Bounds on the lowest ²B₂ and ⁴B₂ levels of Li₂H₂⁵⁺ (R × 2R rectangle, R = 1.25 bohr)

Three electrons move in the continuum around fixed nuclei: Li(1), Li(2), H(1) and H(2) go round a rectangle, whose side Li(1)–Li(2) is R and whose side Li(2)–H(1) is 2R, where R = 1.25. In atomic units Ĥ = h₁ + h₂ + h₃ + 1/r₁₂ + 1/r₁₃ + 1/r₂₃, with h = −∇²/2 − 3/r_Li(1) − 3/r_Li(2) − 1/r_H(1) − 1/r_H(2). Energies omit the nuclear repulsion, 1/1.25 + 9/1.25 + 2·3/2.5 + 2·3/2.795 ≈ 12.547. The point group is C2v, with Li(1) at (0, −0.63, −0.63), Li(2) at (0, 0.63, −0.63), H(1) at (0, 0.63, 1.88) and H(2) at (0, −0.63, 1.88). In each of the sectors ²B₂ (transforming like y) and ⁴B₂, the levels are E₀ ≤ E₁ ≤ …, with each multiplet counted once. Enclose E₀.

Bounds are rounded outwards (lower ones and ρ down, upper ones up). Percentage gaps come from the printed numbers.

The simplest bound unites the centres. With the hydrogen-like g_A = −∇²/2 − 8/r_A, h = (3/8)g_Li(1) + (3/8)g_Li(2) + (1/8)g_H(1) + (1/8)g_H(2), so dropping the repulsion and filling each g's shells gives at least −72 for doublets (1s² 2s) and −48 for quartets (1s 2s 2p). The states of h below −1.56 are counted by the eigenvalues above 1 of its Birman–Schwinger kernel. Expanding that in 2024 Sturmians, with a bound on the rest, shows that eigenvalue number 28 is at most 0.979, so there are only 27: 11×a₁ + 7×b₂ + 6×b₁ + 3×a₂. Gaussian orbitals |i⟩ approximate those, and 4×a₁ + b₁ + 2×b₂ + a₂ more allow for correlation. Bounds on their residuals prove h ≥ Σ eᵢ|i⟩⟨i| − 1.56(1 − P), where P projects on all 35. These are the main ones used below, with their radius about the centre of charge, their mean inverse distance from each kind of centre (which shows where they sit) and their e:

orbital | √⟨r²⟩ | ⟨1/r_Li(1)⟩ | ⟨1/r_H(1)⟩ | e
1a₁ | 0.968 | 1.89 | 0.38 | −8.150
1b₂ | 1.05 | 2.03 | 0.38 | −7.053
2a₁ | 1.35 | 0.78 | 0.64 | −4.226
1b₁ | 1.38 | 0.89 | 0.38 | −3.982
3a₁ | 1.9 | 0.67 | 0.69 | −3.550
4a₁ | 1.7 | 0.89 | 0.40 | −3.278
2b₂ | 1.8 | 0.64 | 0.59 | −3.142
5a₁ | 1.9 | 0.75 | 0.63 | −3.134
1a₂ | 1.8 | 0.71 | 0.36 | −2.781
3b₂ | 2.2 | 0.71 | 0.32 | −2.754

Without repulsion a configuration has its bare energy, the sum of its e. Bazley's projection restores part of the repulsion: by Cauchy–Schwarz, 1/r₁₂ is at least the operator that is (Q r₁₂ Q)⁻¹ on a set Q of orbital pairs and 0 elsewhere. One use of it is to split Ĥ into pairs, as half the sum of hᵢ + hⱼ + 2/rᵢⱼ. Each term is then above −13.621 (³B₂) as a triplet and −14.083 (¹A₁) as a singlet. That gives (3/4)(−13.621 − 14.083) ≥ −20.778 for doublets, which have on average 3/2 pairs of each kind, and (3/2)(−13.621) ≥ −20.432 for quartets, whose three pairs are all triplets. With the three projected repulsions kept together, a state with an electron outside P is only known to lie above the other two electrons' bound plus that electron's −1.56. That is a ceiling on the bounds, at −15.102 − 1.56 = −16.662 for doublets and −14.402 − 1.56 = −15.962 for quartets. With all pairs in Q, the sectors with the lowest bounds are:

sector | lowest configuration | bare | configurations | E₀ ≥
²B₂ | (1a₁)² 1b₂ | −8.150 − 8.150 − 7.053 = −23.353 | 3690 | −20.080
²A₁ | 1a₁ (1b₂)² | −8.150 − 7.053 − 7.053 = −22.256 | 3814 | −19.042
²B₁ | (1a₁)² 1b₁ | −8.150 − 8.150 − 3.982 = −20.282 | 3446 | −17.576
²A₂ | 1a₁ 1b₂ 1b₁ | −8.150 − 7.053 − 3.982 = −19.185 | 3330 | −16.834
⁴B₂ | 1a₁ 1b₂ 2a₁ | −8.150 − 7.053 − 4.226 = −19.429 | 1692 | −17.439
⁴A₂ | 1a₁ 1b₂ 1b₁ | −8.150 − 7.053 − 3.982 = −19.185 | 1597 | −16.906
⁴A₁ | 1a₁ 1b₂ 2b₂ | −8.150 − 7.053 − 3.142 = −18.345 | 1652 | −16.539
⁴B₁ | 1a₁ 1b₂ 1a₂ | −8.150 − 7.053 − 2.781 = −17.984 | 1604 | −16.039

The next bare energies in ²B₂ are (1a₁)² 2b₂ at −19.442, 1a₁ 1b₂ 2a₁ at −19.429 and (1a₁)² 3b₂ at −19.054. The next bare energies in ⁴B₂ are 1a₁ 1b₂ 3a₁ at −18.753, 1a₁ 1b₂ 4a₁ at −18.481 and 1a₁ 1b₂ 5a₁ at −18.337. With Q limited to pairs of the lowest orbitals (43 s in all), the ceiling and the first two levels' bounds are:

orbitals | ²B₂ ceiling | E₀ ≥ | E₁ ≥ | ⁴B₂ ceiling | E₀ ≥ | E₁ ≥
2 | −16.759 | −20.367 | −18.688 | −16.021 | −18.688 | −18.012
3 | −16.756 | −20.362 | −18.339 | −16.021 | −18.012 | −17.740
4 | −16.752 | −20.359 | −18.335 | −16.021 | −18.012 | −17.740
6 | −16.732 | −20.311 | −18.315 | −15.999 | −17.574 | −17.514
9 | −16.726 | −20.279 | −17.921 | −15.997 | −17.502 | −16.854
13 | −16.723 | −20.262 | −17.461 | −15.994 | −17.487 | −16.827
27 | −16.712 | −20.232 | −17.449 | −15.987 | −17.475 | −16.797
31 | −16.686 | −20.175 | −17.425 | −15.973 | −17.454 | −16.765
35 | −16.662 | −20.080 | −17.410 | −15.962 | −17.439 | −16.736

For a normalized ψ of K symmetrized correlated Gaussians, λ = ⟨Ĥ⟩ is an upper bound and r = (Ĥ − λ)ψ is the residual. If λ < ρ ≤ E₁, then (Ĥ − E₀)(Ĥ − ρ) ≥ 0, which gives Temple's E₀ ≥ λ − ‖r‖²/(ρ − λ). Even with half its kinetic energy, h is certified to stay above −14.2. So with T the electrons' kinetic energy and any s > 0, Ĥ + c ≥ (T + s)/2 for c = 42.6 + s/2. Dividing the product by Ĥ + c discounts the residual's short wavelengths, and gives the weighted bound E₀ ≥ λ − μ(ρ + c)/(ρ − λ) for a certified μ ≥ 2⟨r|(T + s)⁻¹|r⟩. Both norms are rounded up far enough to cover the rounding of λ.

²B₂ has ρ = −17.41, s = 10 and c = 47.6:

K | λ | ‖r‖² | μ | Temple's bound | weighted bound | seconds
2 | −19.316 | 55.7 | 0.780 | −48.6 | −31.671 | 0.2
4 | −19.696 | 47.9 | 0.347 | −40.7 | −24.279 | 0.4
8 | −19.825 | 29.0 | 0.116 | −31.9 | −21.276 | 0.9
16 | −19.877 | 18.7 | 0.0382 | −27.46 | −20.345 | 2.4
32 | −19.893 | 10.7 | 0.0109 | −24.21 | −20.026 | 7.3
64 | −19.8975 | 4.69 | 0.00236 | −21.79 | −19.9262 | 27
128 | −19.89845 | 3.15 | 0.000576 | −21.17 | −19.90544 | 93

In the last row ρ − λ = 2.48845, so the weighted bound subtracts 0.000576·30.19/2.48845 ≤ 0.00699.

⁴B₂ has ρ = −16.736, s = 10 and c = 47.6:

K | λ | ‖r‖² | μ | Temple's bound | weighted bound | seconds
2 | −17.095 | 46.7 | 0.430 | −147.2 | −54.064 | 0.2
4 | −17.253 | 30.5 | 0.173 | −76.3 | −27.581 | 0.4
8 | −17.332 | 18.6 | 0.0795 | −48.6 | −21.449 | 0.9
16 | −17.378 | 17.2 | 0.0392 | −44.2 | −19.263 | 2.4
32 | −17.396 | 9.54 | 0.0157 | −31.9 | −18.131 | 6.3
64 | −17.403 | 5.67 | 0.00441 | −25.91 | −17.608 | 20
128 | −17.4050 | 3.05 | 0.00108 | −21.97 | −17.4549 | 84

In the last row ρ − λ = 0.6690, so the weighted bound subtracts 0.00108·30.864/0.6690 ≤ 0.0499.

Here are the lower bounds together. In brackets is each one's gap to the best upper bound, relative to the ionization energy (the ion's ground energy, from a separate trial function, less this level's upper bound: −15.042 + 19.898 = 4.856 for ²B₂) and the mean electron repulsion (1.802 for ⁴B₂).

method | ²B₂ | ⁴B₂
united centres | −72 (1073%) | −48 (1698%)
bare | −23.353 (71%) | −19.429 (112%)
pairs | −20.778 (18%) | −20.432 (168%)
Bazley, 35 orbitals | −20.080 (3.7%) | −17.439 (1.9%)
Temple | −21.17 (26%) | −21.97 (253%)
weighted | −19.90544 (0.14%) | −17.4549 (2.8%)
E₀ ∈ | [−19.90544, −19.89845] | [−17.439, −17.4050]

⁴B₂ − ²B₂ is in [2.45945, 2.50044], and the first row whose bound on ⁴B₂ proves that order is "bare". Adding at least 12.546 for the centres puts ²B₂ above −7.360, at least 4.362 above separated ground-state Li⁺ + Li²⁺ + H⁺ + H⁺ (at most −(3 − 5/16)² − 9/2 ≤ −11.722, by a screened 1s² trial function). Adding at least 12.546 for the centres puts ⁴B₂ above −4.893, at least 4.607 above separated ground-state Li²⁺ + Li²⁺ + H + H⁺ (−9/2 − 9/2 − 1/2 = −9.5). The lowest doublet is ²B₂, as the same methods give ²A₁ ≥ −19.042, ²B₁ ≥ −17.576 and ²A₂ ≥ −16.834. The lowest quartet is ⁴B₂, as the same methods give ⁴A₂ ≥ −16.906, ⁴A₁ ≥ −16.539 and ⁴B₁ ≥ −16.039. The last trial functions have these means, which are not bounds (Σ runs over the electrons or their pairs, and equivalent centres are averaged):

state | kinetic energy | r₁₂ | Σ1/rᵢⱼ | Σ1/r_Li(1) | Σ1/r_H(1)
²B₂ | 12.198 | 1.20 | 3.254 | 5.509 | 1.148
⁴B₂ | 10.719 | 1.98 | 1.802 | 4.418 | 1.709